Ground-state energy of soft matter in the plane with the contact repulsion max(0, 1 − r/2.5)^(3/2)

Identical classical particles lie in the plane at mean density 1, with the pair energy v(r) = max(0, 1 − r/2.5)^(3/2). They may coincide. Bound e₀, the infimum of the energy per particle e over all periodic configurations, with any cell and any number of particles in it.

Bounds are rounded outwards (lower ones down, upper ones up). Unless stated otherwise, gaps come from the printed bounds.

Poisson summation gives, for any smooth and rapidly falling radial h,
e = [ĥ(0) − h(0)]/2 + ½ Σ n (v − h)(r) + ½ Σ m ĥ(k),
where n is the mean number of partners at distance r, m ≥ 0 is the Bragg intensity at |k| > 0 (1 for each reciprocal vector of a lattice), and transforms use exp(−2πik·x). The first term is Cohn and Kumar's bound if h ≤ v and ĥ ≥ 0. Numerically v̂(0) = 4.488, and v̂ stays above −10⁻⁵ up to k = 4.

The best trial crystal from a wider scan, and four of its rivals, with each pair on a site costing v(0) = 1. Both v and e use the unrounded r, and e covers all shells, with the tail bounded.
crystal | per site | first three r (n) on other sites | v(r) | e, at most
centred rectangular (b/a = 2.8) | 1 | 0.845 (2), 1.256 (4), 1.69 (2) | 0.539, 0.351, 0.184 | 1.7872
kagome | 1 | 0.931 (4), 1.612 (4), 1.861 (6) | 0.497, 0.212, 0.129 | 1.8132
square | 1 | 1 (4), 1.414 (4), 2 (4) | 0.465, 0.286, 0.0894 | 1.8181
honeycomb | 2 | 1.241 (6), 2.149 (12), 2.482 (6) | 0.357, 0.0526, 0.000631 | 1.890
kagome | 2 | 1.316 (8), 2.28 (8), 2.632 (12) | 0.326, 0.0262, 0 | 1.909
Thick alternating slabs of two crystals do better: centred rectangular (b/a = 2.8) with 1 per site (volume 0.99 per particle, e ≤ 1.8076) and centred rectangular (b/a = 2.6) with 1 per site (volume 1.01 per particle, e ≤ 1.7660). The lever rule gives them 1/2 and 1/2 of the particles, so e₀ ≤ 1.7868.

A certificate of degree 3. With x = 0.5πr² and y = πk²/0.5, the transform takes x, x², x³ times e⁻ˣ to 1 − y, 2 − 4y + y², 6 − 18y + 9y² − y³ times 0.5^(−1) e⁻ʸ. So
h = (0.947 − 0.305x + 0.686x² − 0.0703x³) e⁻ˣ has
ĥ = 0.5^(−1) (1.5922 − 1.1736y + 0.0533y² + 0.0703y³) e⁻ʸ.
Interval arithmetic proves h ≤ v and ĥ ≥ 0. It's nearly tight at r = 0.18 (v = 0.8940, h = 0.8869), r = 2.5 (v = 0, h = −0.0001335) and k = 0.59 (ĥ = 0.0036). With ĥ(0) = 3.1844 it gives e₀ ≥ 1.11.

Higher degrees, verified in the same way, with the best of five widths. Gaps are relative to the correlation energy, 0.4572, by which the upper bound undercuts the 2.244 of uncorrelated particles. The shells (uncertified) are the first with a weight over 0.001 in the relaxed optimum, the cheapest n, m ≥ 0 that obey Poisson's formula to that degree. No configuration need have them.
degree | x/πr² | r (n) | k (m) | lower bound | gap | seconds (for that width)
3 | 0.5 | 0.181 (2.58), 2.5 (213) | 0.592 (6.62) | 1.154 | 138% | 0.1
7 | 0.5 | 0.845 (1.71), 1.187 (3.64), 1.652 (5.93) | 0.888 (2.44), 1.334 (5.36) | 1.7562 | 6.7% | 0.1
15 | 0.8 | 0.98 (4.02), 1.493 (2.1), 1.599 (3.81) | 0.884 (1.93), 1.274 (5.6) | 1.7739 | 2.8% | 0.2
27 | 1 | 0.983 (4.07), 1.503 (1.96), 1.611 (4.27) | 0.887 (1.95), 1.277 (5.69) | 1.7748 | 2.6% | 0.4
41 | 1.5 | 0.983 (4.08), 1.526 (3.06), 1.627 (3.18) | 0.887 (1.95), 1.276 (5.69) | 1.7748 | 2.6% | 0.7
So 1.7748 ≤ e₀ ≤ 1.7868.

The gap, from unrounded values, shell by shell in the best trial state (within a slab, m is multiplied by its density):
crystal, per site | shell | n or m | share of gap
centred rectangular, 1 | r = 0.841 | 2 | 0.9%
centred rectangular, 1 | r = 1.25 | 4 | 0.6%
centred rectangular, 1 | k = 0.849 | 2.02 | 13.5%
centred rectangular, 1 | k = 1.263 | 4.04 | 1.0%
centred rectangular, 1 | r = 0.881 | 2 | 0.4%
centred rectangular, 1 | r = 1.228 | 4 | 0.6%
centred rectangular, 1 | k = 0.873 | 1.98 | 1.8%
centred rectangular, 1 | k = 1.216 | 3.96 | 20.7%
The density difference between the slabs, which is intensity near k = 0, supplies 1.9%. Farther shells supply 58.6%.

The last h also proves e₀ ≥ 2.2272ρ − 0.4524 at every density ρ.

The relaxed optimum ignores that particles are indivisible. Its shells, unrounded, give the count X in a random disc of area 4.8 the variance 0.137, but an integer with that mean has at least 0.16. Averaging (X − 4)(X − 5) ≥ 0 gives Yamada's condition Σ n γ(r) ≥ 18.4, where γ is the overlap of two such windows, which ends at r = 2.472. So h + λγ ≤ v adds 9.2λ to the bound. With λ ≈ 0.026 and a new h of degree 41, 1.7750 ≤ e₀ ≤ 1.7868, which closes 1.7% of the gap. The first shells move to r (n) = 0.984 (4.09), 1.098 (0.026), 1.527 (2.85), 1.634 (3.46).